Covering a molecule with small reduced density matrices: 8 electrons in 7 orbitals of thioacetaldehyde with its C1–C2 bond stretched to 3.45 Å

Thioacetaldehyde (C₂H₄S, SMILES CC=S, with its heavy atoms numbered from the left), with its C1–C2 bond stretched from 1.48 to 3.45 Å. Its heavy atoms lie in the xy plane. Bond lengths in Å: C2–S 1.61. We keep 8 electrons in 7 delocalized RHF/def2-SVP orbitals, named by their main parts, and freeze the other 24. Filled in the mean field: 1 = σ(C2–S), 2 = σ(C1–C2) − p(S), 3 = πz(C2–S), 4 = σ(C1–C2) + p(S). Empty: 5 = σ*(C1–C2–S), 6 = πz*(C2–S), 7 = σ*(C2–S).

H = Σ h_pq E_pq + ½ Σ (pq|rs)(E_pq E_rs − δ_qr E_ps), where E_pq = a_p†a_q + b_p†b_q, and a and b annihilate up and down electrons. Our bounds are for this finite model, defined by these rounded integrals, with h_pq = h_qp, (pq|rs) = (qp|rs) = (rs|pq) and all others zero. Repulsion integrals under 15 were replaced by their mean field. All energies are in millihartree.
h11 = −3840, h22 = −2840, h33 = −2904, h44 = −2236, h55 = −2033, h66 = −2775, h77 = −2681, h12 = 88, h14 = 95, h15 = 11, h17 = −119, h24 = 140, h25 = 269, h27 = −15, h36 = −127, h45 = 547, h47 = −25, h57 = 35
(11|11) = 679, (11|22) = 432, (11|33) = 448, (11|44) = 302, (11|55) = 296, (11|66) = 469, (11|77) = 559, (22|22) = 390, (22|33) = 352, (22|44) = 294, (22|55) = 287, (22|66) = 385, (22|77) = 405, (33|33) = 413, (33|44) = 272, (33|55) = 240, (33|66) = 395, (33|77) = 418, (44|44) = 296, (44|55) = 303, (44|66) = 277, (44|77) = 294, (55|55) = 378, (55|66) = 283, (55|77) = 279, (66|66) = 476, (66|77) = 444, (77|77) = 521
(12|12) = 49, (13|13) = 53, (15|15) = 18, (16|16) = 31, (17|17) = 113, (23|23) = 16, (24|24) = 84, (25|25) = 69, (26|26) = 22, (27|27) = 30, (36|36) = 110, (37|37) = 24, (45|45) = 125, (47|47) = 16, (57|57) = 17, (67|67) = 30
(11|12) = −28, (11|14) = −32, (11|17) = 70, (11|24) = −23, (11|25) = −71, (11|36) = 52, (11|45) = −112, (11|57) = −18, (22|15) = −15, (22|17) = 25, (22|25) = −59, (22|36) = 31, (22|45) = −92, (33|12) = −21, (33|14) = −18, (33|24) = −47, (33|25) = −24, (33|27) = 15, (33|36) = −17, (33|45) = −95, (55|12) = 21, (55|17) = 36, (55|24) = 54, (55|25) = −24, (55|36) = 41, (55|45) = 52, (66|15) = −17, (66|17) = 69, (66|25) = −79, (66|36) = 74, (66|45) = −99, (77|12) = −28, (77|14) = −22, (77|17) = 48, (77|24) = −31, (77|25) = −54, (77|36) = 27, (77|45) = −111
(12|15) = −19, (12|17) = 15, (12|24) = 27, (12|25) = −19, (12|36) = 18, (13|16) = 22, (13|67) = 34, (14|24) = 17, (15|17) = −18, (15|24) = −19, (15|25) = 22, (15|36) = −19, (16|37) = 18, (16|67) = 19, (17|24) = 50, (17|25) = −52, (17|27) = −24, (17|36) = 82, (24|25) = −49, (24|27) = −25, (24|36) = 65, (24|45) = 39, (25|27) = 18, (25|36) = −60, (25|45) = 39, (27|36) = −26

We want to raise a lower bound on the energy E of the lowest singlet by treating small clusters of orbitals exactly. Which clusters should they be, and how much does it matter that they agree where they overlap? The variational 2-RDM (two-electron reduced density matrix) lower bound, or bootstrap, is a semidefinite program. Its unknowns are the one- and two-body moments (expectation values), and it minimizes ⟨H⟩ under conditions that the true state meets. The moments that it finds, the minimizer, need not be those of any state. They can be taken real, and averaged over spin rotations and the changes of orbitals' signs that leave H unchanged. We start with the sum rules ⟨N⟩ = 8, ⟨E_pq N⟩ = 8⟨E_pq⟩ and ⟨S²⟩ = 0, and with ⟨O†O⟩ ≥ 0 for every O that removes two electrons (the P condition), adds two (Q) or moves one (G). At each step we try several further conditions, and keep the cheapest that gains at least three quarters as much as the best.

For orbital 1, say, α1 = a1†a1, β1 = b1†b1, α1′ = 1 − α1, n1 = E11, m1 = 2 − n1, S1 is its spin, and z1, s1 and d1 project on zero, single and double occupation. A configuration lists the number of electrons in each orbital. The upper bound comes from a trial state, here the lowest singlet eigenvector, at −13995.211. Its main configurations, with their weights rounded down, are 2222000 77.4%, 2220200 11.5%, 2121200 2.3%, 2202020 1.9%, 2112110 1.7%, 2221100 0.76%. Numbers are computed in floating point unless they are called proved. Proved bounds are rounded outwards. Unproved energies and gains can be off by 1 in their last digit, as we round them so that they add up. Working uses the printed numbers, an expectation value given without working uses the unrounded moments, and a 0 may be a small number rounded.

Step 1. P, Q and G give −14004.039, which leaves a gap of 8.828. We show a few of the moments, rounded, in units of 10⁻⁴. We mostly pick ones that differ a lot from the trial state's, or that a test below depends on.
moment | meaning | trial state | minimizer
n6 | electrons in πz*(C2–S) | 932 | 1266
z1 | σ(C2–S) empty | 32 | 68
m1n7 | holes in σ(C2–S) times electrons in σ*(C2–S) | 218 | 333
m2n7 | holes in orbital 2 times electrons in σ*(C2–S) | 84 | 249
S1·S6 | spin correlation of σ(C2–S) and πz*(C2–S) | 18 | 34
S5·S6 | spin correlation of σ*(C1–C2–S) and πz*(C2–S) | −3 | −81
E71² | a pair from σ(C2–S) to σ*(C2–S) | −1020 | −1325
Against the trial state, the minimizer changes the terms of H that move no electrons by +11.83. Among the others, it saves most on moving a pair from σ(C2–S) to σ*(C2–S) (−3.45), then two electrons from orbital 2 and πz(C2–S) to σ*(C1–C2–S) and πz*(C2–S) (−3.44), then a pair from orbital 2 to σ*(C1–C2–S) (−2.28).

Erdahl's T1 condition is ⟨O†O + OO†⟩ ≥ 0 for any sum O of products of three annihilators. The three-body terms cancel. T2 is like T1, but for products of a creator followed by two annihilators. The negative eigenvalues of the whole T1 matrix, over spin orbitals, add up to −2397 in those units, with most weight on products of the orbitals 345 (7%), 256 (7%), 245 (6%) and 255 (6%). Those of T2 add up to −12275, led by 3†25 (3%), 2†25 (2%), 4†25 (2%) and 6†45 (2%).

To find the numbered tests, we scan thousands of simple inequalities at the minimizer, and pick a few that it breaks, favouring short ones with a large estimated gain.

(1) This tests the amplitude for moving an electron from σ(C2–S) to orbital 2 with the T1 operators u = a1a2a7, v = a1a4a7 and w = a2a4a7, writing (u,v) for ⟨u†v + vu†⟩.
(u,u) = ⟨α1α2α7 + α1′α2′α7′⟩ = ⟨½ n7 + ¼ m1m2 − ¼ m1n7 − ¼ m2n7 + ⅓ S1·S2 + ⅓ S1·S7 + ⅓ S2·S7⟩ = ½(253) + ¼(122) − ¼(333) − ¼(249) + ⅓(−12) + ⅓(−47) + ⅓(−3) ≈ −9.2, which is already impossible
(v,v) = ⟨α1α4α7 + α1′α4′α7′⟩ = ⟨½ n7 + ¼ m1m4 − ¼ m1n7 − ¼ m4n7 + ⅓ S1·S4 + ⅓ S1·S7 + ⅓ S4·S7⟩ = ½(253) + ¼(88) − ¼(333) − ¼(121) + ⅓(−2) + ⅓(−47) + ⅓(7) = 21
(w,w) = ⟨α2α4α7 + α2′α4′α7′⟩ = ⟨½ n7 + ¼ m2m4 − ¼ m2n7 − ¼ m4n7 + ⅓ S2·S4 + ⅓ S2·S7 + ⅓ S4·S7⟩ = ½(253) + ¼(417) − ¼(249) − ¼(121) + ⅓(−147) + ⅓(−3) + ⅓(7) ≈ 91
(u,v) = ⟨−a4†a2α1′ + a4†a2α7⟩ = ⟨−⅙ E42m1 + ⅙ E42n7 − ⅙ E41E12 − ⅙ E72E47⟩ = −⅙(−16) + ⅙(22) − ⅙(−2) − ⅙(−23) = 10.5
(u,w) = ⟨a4†a1α2′ − a4†a1α7⟩ = ⟨⅙ E41m2 − ⅙ E41n7 + ⅙ E42E21 + ⅙ E71E47⟩ = ⅙(−75) − ⅙(17) + ⅙(15) + ⅙(−7) = −14
(v,w) = ⟨−a2†a1α4′ + a2†a1α7⟩ = ⟨−⅙ E21m4 + ⅙ E21n7 − ⅙ E24E41 − ⅙ E71E27⟩ = −⅙(−79) + ⅙(50) − ⅙(−43) − ⅙(−80) = 42
For O = 3u − 2v + w, (O,O) = 9(−9.2) + 4(21) + 91 − 12(10.5) + 6(−14) − 4(42) ≈ −286, which is impossible. The trial state gives 131.

(2) The spin of πz*(C2–S) can couple to σ(C2–S) only while that holds one electron, and S1·S6 is −¾ in a singlet and ¼ in a triplet. So S1·S6 ≤ ¼ s1.
⟨¼ s1 − S1·S6⟩ = ¼(83) − 34 = −13.25, which is impossible. The trial state gives 11.3.

We can ask that a few orbitals have a positive reduced density matrix, with only the electron numbers and spins that the other orbitals can complete. Its higher moments are new unknowns, shared with any other condition on those orbitals.
A condition's cost is its number of Lagrange multipliers: one for an equation or inequality, and r(r + 1)/2 for each spin block with r rows, which makes 3724 for P, Q and G. Its least eigenvalue is that of its matrix at the current minimizer, in the moments' units, with a row for each distinct product of operators. Its gain is the rise in the bound when we add it and solve again. A density matrix has a row for each allowed state. Higher moments are chosen to make the least eigenvalue as large as possible, even where kept conditions share them.
We rank the small sets of orbitals by an estimate of their gain, and try the leading ones and a few others. Once we have kept two sets of four orbitals, we rank only sets of three, and try a set of four only if a test points to it or it was a runner-up in the last step.
condition | cost | least eigenvalue | gain
density matrix of {1,6} | 15 | −6.4 | 0.019
density matrix of {1,5,7} | 105 | −2.4 | 0.276
density matrix of {1,6,7} | 105 | −1.8 | 0.039
density matrix of {2,3,5} | 105 | −2.0 | 0.034
density matrix of {2,4,5} | 105 | −4.0 | 0.613
density matrix of {1,2,4,5} | 902 | −1.7 | 2.059
density matrix of {1,2,4,7} | 902 | −1.2 | 1.028
We keep the density matrix of {1,2,4,5}, and the gap falls to 6.769.

T2′ extends T2 by letting each of its two squares add its own single annihilators, on any of the same orbitals, to O. Braces limit O to some orbitals. Doublet or quartet limits O to that spin. An independent density matrix keeps its higher moments to itself, which matters only if it has two or more orbitals in common with another. Three-positivity is ⟨O†O⟩ ≥ 0 for every O with terms of degree one and three, with the three-body moments as new unknowns.
How much of that density matrix was needed? Each of these follows from it, and is tried in its place.
condition | cost | least eigenvalue | gain | part of its gain
T1 on {1,2,4,5} | 220 | −65 | 1.036 | 50%
quartet T2 on {1,2,4,5} | 300 | −56 | 0.463 | 22%
density matrices of {1,2,4}, {1,2,5}, {1,4,5} and {2,4,5} | 420 | −4.0 | 0.752 | 37%
independent density matrices of {1,2,4}, {1,2,5}, {1,4,5} and {2,4,5} | 420 | – | 0.681 | 33%
T2′ on {1,2,4,5} | 2928 | −69 | 1.431 | 69%
T1 on {1,2,4,5} plus T2′ on {1,2,4,5} | 3148 | – | 1.579 | 77%
three-positivity on {1,2,4,5} | 5732 | −45 | 1.793 | 87%

Step 2.
moment | meaning | trial state | minimizer
d7 | σ*(C2–S) doubly occupied | 38 | 71
n6 | electrons in πz*(C2–S) | 932 | 1175
m1n7 | holes in σ(C2–S) times electrons in σ*(C2–S) | 218 | 307
S5·S6 | spin correlation of σ*(C1–C2–S) and πz*(C2–S) | −3 | −37
E71² | a pair from σ(C2–S) to σ*(C2–S) | −1020 | −1234

(3) The spin of σ*(C2–S) can't pair fully with σ(C2–S) and πz*(C2–S) at once. They have spin j ≤ 1, and its product with a spin ½ is at least −(j + 1)/2. So S7·(S1 + S6) ≥ −s7.
⟨s7 + S1·S7 + S6·S7⟩ = 87 + (−52) + (−54) = −19, which is impossible. The trial state gives 28.2.

(4) This tests the amplitude for moving an electron from σ(C2–S) to orbital 2 with the T1 operators u = a1b2a7, v = a1b1a7 and w = a1a2b7.
(u,u) = ⟨α1β2α7 + α1′β2′α7′⟩ = ⟨½ n7 + ¼ m1m2 − ¼ m1n7 − ¼ m2n7 − ⅓ S1·S2 + ⅓ S1·S7 − ⅓ S2·S7⟩ = ½(229) + ¼(99) − ¼(307) − ¼(198) − ⅓(−7) + ⅓(−52) − ⅓(−9) = 1
(v,v) = ⟨α1β1α7 + α1′β1′α7′⟩ = ⟨½ n7 + z1 − ½ m1n7⟩ = ½(229) + 56 − ½(307) = 17
(w,w) = ⟨α1α2β7 + α1′α2′β7′⟩ = ⟨½ n7 + ¼ m1m2 − ¼ m1n7 − ¼ m2n7 + ⅓ S1·S2 − ⅓ S1·S7 − ⅓ S2·S7⟩ = ½(229) + ¼(99) − ¼(307) − ¼(198) + ⅓(−7) − ⅓(−52) − ⅓(−9) = 31
(u,v) = ⟨−b2†b1α1′ + b2†b1α7⟩ = ⟨−½ E21m1 + ⅓ E21n7 + ⅙ E71E27⟩ = −½(−1) + ⅓(71) + ⅙(−88) = 9.5
(u,w) = ⟨−a2†b7†b2a7⟩ = ⟨⅔ S2·S7⟩ = ⅔(−9) = −6
(v,w) = ⟨−a2†b7†b1a7⟩ = ⟨−⅙ E21n7 − ⅓ E71E27⟩ = −⅙(71) − ⅓(−88) = 17.5
For O = 4u − 3v + 2w, (O,O) = 16(1) + 9(17) + 4(31) − 24(9.5) + 16(−6) − 12(17.5) = −241, which is impossible. The trial state gives 317.

condition | cost | least eigenvalue | gain if independent | gain
density matrix of {1,2,6} | 105 | −2.0 | 0.060 | 0.060
density matrix of {1,2,7} | 105 | −0.77 | 0.077 | 0.080
density matrix of {1,3,5} | 105 | 1.3 | 0.000 | 0.000
density matrix of {1,5,7} | 105 | −1.5 | 0.117 | 0.124
density matrix of {1,6,7} | 105 | −1.8 | – | 0.102
density matrix of {1,2,4,7} | 902 | −0.74 | 0.716 | 0.878
density matrix of {1,2,6,7} | 902 | −0.65 | 0.637 | 0.671
We keep the density matrix of {1,2,4,7}, and the gap falls to 5.891.

Step 3.
moment | meaning | trial state | minimizer
n6 | electrons in πz*(C2–S) | 932 | 1147
z1 | σ(C2–S) empty | 32 | 54
S1·S6 | spin correlation of σ(C2–S) and πz*(C2–S) | 18 | 39
S4·S6 | spin correlation of orbital 4 and πz*(C2–S) | −1 | −33
E62E53 | electrons from orbital 2 to πz*(C2–S) and from πz(C2–S) to σ*(C1–C2–S) | −1086 | −1308

The negative eigenvalues of T1 add up to −1390, led by 137 (9%), 237 (8%), 256 (7%) and 345 (6%). Those of T2 add up to −6384, led by 6†37 (3%), 3†25 (3%), 6†45 (3%) and 3†16 (2%).

(5) W = 3 S1·S7 − 5 S1·S6 vanishes unless σ(C2–S) has an unpaired electron. If only orbital 7 has one too, W ≥ −9/4, and if only 6 has, W ≥ −5/4. If both have, W is −½ in the quartet and −3 or 4 in the doublets. So W ≥ −3 s1.
⟨3 s1 + 3 S1·S7 − 5 S1·S6⟩ = 3(97) + 3(−56) − 5(39) = −72, which is impossible. The trial state gives 81.

condition | cost | least eigenvalue | gain if independent | gain
density matrix of {1,2,6} | 105 | −2.2 | 0.159 | 0.159
density matrix of {1,3,6} | 105 | −1.9 | – | 0.117
density matrix of {1,5,7} | 105 | −1.3 | 0.097 | 0.110
density matrix of {1,6,7} | 105 | −2.2 | 0.163 | 0.337
density matrix of {1,2,6,7} | 902 | −0.73 | 0.486 | 0.703
The last addition has raised the gain of the density matrix of {1,2,6} from 0.060 to 0.159. We keep the density matrix of {1,2,6,7}, and the gap falls to 5.188.

In one more step we solve with 3 conditions, but the one that we would keep narrows the gap by under 1%. We stop without it.

These three additions cost 2706. Leaving out each addition in turn would lose 2.286, 0.910 and 0.703. For comparison, P, Q and G would leave 7.071 with the density matrices of all triples at a cost of 3675, or 4.195 with all of T1 at a cost of 6958, or 0.478 with all of T2′ at a cost of 74781.

For the conditions that we kept, the Lagrange multipliers write H as a constant plus terms with nonnegative expectation values (a sum-of-squares certificate, too long to print). Rounding them and the trial state, checking in exact arithmetic and rounding the result outwards proves −14000.400 ≤ E ≤ −13995.211.
Evaluating the certificate in the trial state shows where the remaining gap is, rounded so as to add up: 0.270 in P, 0.858 in Q, 3.199 in G, 0.279 in the density matrix of {1,2,4,5}, 0.257 in the density matrix of {1,2,4,7} and 0.325 in the density matrix of {1,2,6,7}.